How many s, p, d, f and g electrons does Hf²³⁺ have?

Hf²³⁺ (indium-like hafnium) has 49 electrons and a fixed nucleus, with H = Σᵢ(−½∇ᵢ² − 72/rᵢ) + W (continuum, nonrelativistic, atomic units), where W sums 1/rᵢⱼ over 1176 pairs. Let n count the electrons with orbital angular momentum l. Bound ⟨n⟩ in an exact ground state, of energy E.

Bounds are rounded outwards (lower ones down, upper ones up). The gap and percentages come from the printed numbers.

The Hartree–Fock determinant [Kr] 4d¹⁰ 4f³ ⁴I° gives E ≤ −14103. So for any number t, a lower bound L on H + tn gives, in the ground state, t⟨n⟩ ≥ L − E ≥ L + 14103. Smearing the 49 electrons to Gaussians of width s lowers their repulsion, and their difference from a screening charge (charges q shaped like exp(−r²/a²)) has a positive Coulomb energy. Dropping that square gives Onsager's inequality W ≥ Σᵢu(rᵢ) − D, with u(r) = maxₛ[Σq erf(r/√(a² + s²))/r − 1/(√(2π)s)] and D = ΣΣqq′/√(π(a² + a′²)). That leaves independent electrons, whose lowest levels we add up. At t = 0, (q, a) = (1.6, 0.02), (5.9, 0.058), (16.4, 0.15), (25, 0.41) gives D ≤ 4233.74 (the unrounded sum of self-energies near 51.1, 239, 715, 608 and cross terms near 174, 196, 110, 679, 402, 1060). At a few radii, with one term for each Gaussian and the smeared electron's self-energy last, adding the terms as rounded:

r | best s | u(r) | screened charge 72 − ru
0.01 | 0.014 | 70 + 111 + 123 + 69 − 28 = 345 | 68.6
0.02 | 0.016 | 58 + 107 + 122 + 69 − 25 = 331 | 65.4
0.05 | 0.025 | 31.1 + 87.0 + 117.4 + 68.3 − 16.0 = 287.8 | 57.6
0.1 | 0.040 | 16.0 + 56.4 + 104.6 + 67.2 − 10.0 = 234.2 | 48.6
0.2 | 0.067 | 8.0 + 29.5 + 75.0 + 63.0 − 6.0 = 169.5 | 38.1
0.5 | 0.16 | 3.20 + 11.80 + 32.76 + 44.59 − 2.49 = 89.86 | 27.1
1 | 0.38 | 1.60 + 5.90 + 16.39 + 24.71 − 1.05 = 47.55 | 24.5

Lower bounds on the filled levels of −½∇² − 72/r + u are 1s² −2263.37, 2s² −396.37, 2p⁶ −382.11, 3s² −111.91, 3p⁶ −105.10, 3d¹⁰ −92.03, 4s² −41.94, 4p⁶ −38.99, 4d¹⁰ −33.52, 4f³ −26.45, so E ≥ −10119.23 − 4233.74 ≥ −14353. That gap, 250 or 1.8% of the upper bound's size, gets divided by t, so t can't be small, while a large t distorts the atom.

The term tn shifts every level of one l by t, so t > 0 bounds the count from below and t < 0 from above. Each time the screening is refitted and the levels are refilled. An l that the determinant leaves empty is only lowered. The table has the best t tried from a round series, and, if that gives information, a smaller and a larger one.

l | t | L | count
s | 150 | −13550 | ≥ 3.6
s | 300 | −12950 | ≥ 3.8
s | 700 | −11995 | ≥ 3.0
s | −20 | −14548 | ≤ 22.3
s | −50 | −15034 | ≤ 18.7
s | −100 | −16350 | ≤ 22.5
p | 30 | −13918 | ≥ 6.1
p | 70 | −13438 | ≥ 9.5
p | 150 | −12887 | ≥ 8.1
p | −15 | −14648 | ≤ 36.4
p | −30 | −15032 | ≤ 31.0
p | −70 | −16322 | ≤ 31.7
d | 30 | −13982 | ≥ 4.0
d | 70 | −13585 | ≥ 7.4
d | 150 | −13472 | ≥ 4.2
d | −50 | −15672 | ≤ 31.4
d | −100 | −17222 | ≤ 31.2
d | −200 | −21023 | ≤ 34.6
f | 10000 | −14335 | ≥ −0.1 (no information)
f | −15 | −14479 | ≤ 25.1
f | −30 | −14717 | ≤ 20.5
f | −70 | −15557 | ≤ 20.8
g | −15 | −14355 | ≤ 16.8
g | −30 | −14458 | ≤ 11.9
g | −70 | −15256 | ≤ 16.5

With the s levels lowered by 50, (q, a) = (4.2, 0.031), (16.3, 0.12), (16.6, 0.33), (10.7, 1.9) gives D ≤ 3431.59 and, per electron, the lower bounds 1s² −2334.01, 2s² −467.74, 2p⁶ −403.41, 3s² −181.44, 3p⁶ −124.72, 3d¹⁰ −112.09, 4s² −106.60, 5s² −80.03, 6s² −67.95, 7s² −61.66, 8s² −58.11, 9s² −55.98, 10s² −54.60, 4p⁶ −53.66, 11s −53.65, so H + tn ≥ −11601.53 − 3431.59 ≥ −15034. Compared with t = 0, the filling has 2 more in 5s, 2 more in 6s, 2 more in 7s, 2 more in 8s, 2 more in 9s, 2 more in 10s and 1 more in 11s, with 10 fewer in 4d and 3 fewer in 4f. Hence the s count is ≤ (−15034 + 14103)/(−50) ≤ 18.7.

With the p levels lowered by 30, (q, a) = (2.5, 0.024), (8.4, 0.076), (20.4, 0.2), (17, 0.76) gives D ≤ 3714.83 and, per electron, the lower bounds 1s² −2276.33, 2p⁶ −426.07, 2s² −410.33, 3p⁶ −147.77, 3s² −124.45, 3d¹⁰ −105.10, 4p⁶ −77.88, 5p⁶ −53.93, 4s² −50.81, 6p⁶ −44.19, 4d −42.54, so H + tn ≥ −11316.42 − 3714.83 ≥ −15032. Compared with t = 0, the filling has 6 more in 5p and 6 more in 6p, with 9 fewer in 4d and 3 fewer in 4f. Hence the p count is ≤ (−15032 + 14103)/(−30) ≤ 31.0.

With the f levels lowered by 30, (q, a) = (2.2, 0.023), (7.7, 0.071), (24.2, 0.21), (14.6, 0.63) gives D ≤ 4011.56 and, per electron, the lower bounds 1s² −2271.86, 2s² −403.35, 2p⁶ −389.49, 3s² −116.25, 3p⁶ −109.58, 3d¹⁰ −96.89, 4f¹⁴ −59.74, 5f⁷ −46.08, so H + tn ≥ −10705.16 − 4011.56 ≥ −14717. Compared with t = 0, the filling has 11 more in 4f and 7 more in 5f, with 2 fewer in 4s, 6 fewer in 4p and 10 fewer in 4d. Hence the f count is ≤ (−14717 + 14103)/(−30) ≤ 20.5.

Taking the best rows, and that each count lies between 0 and 49:

l | determinant | certified
s | 2 + 2 + 2 + 2 | 3.8 to 18.7
p | 6 + 6 + 6 | 9.5 to 31.0
d | 10 + 10 | 7.4 to 31.2
f | 3 | 0.0 to 20.5
g | 0 | 0.0 to 11.9

The lower bounds account for 20.7 of the 49 electrons, or 42%. The table shows a positive mean count for s, p and d, and leaves that open for f and g.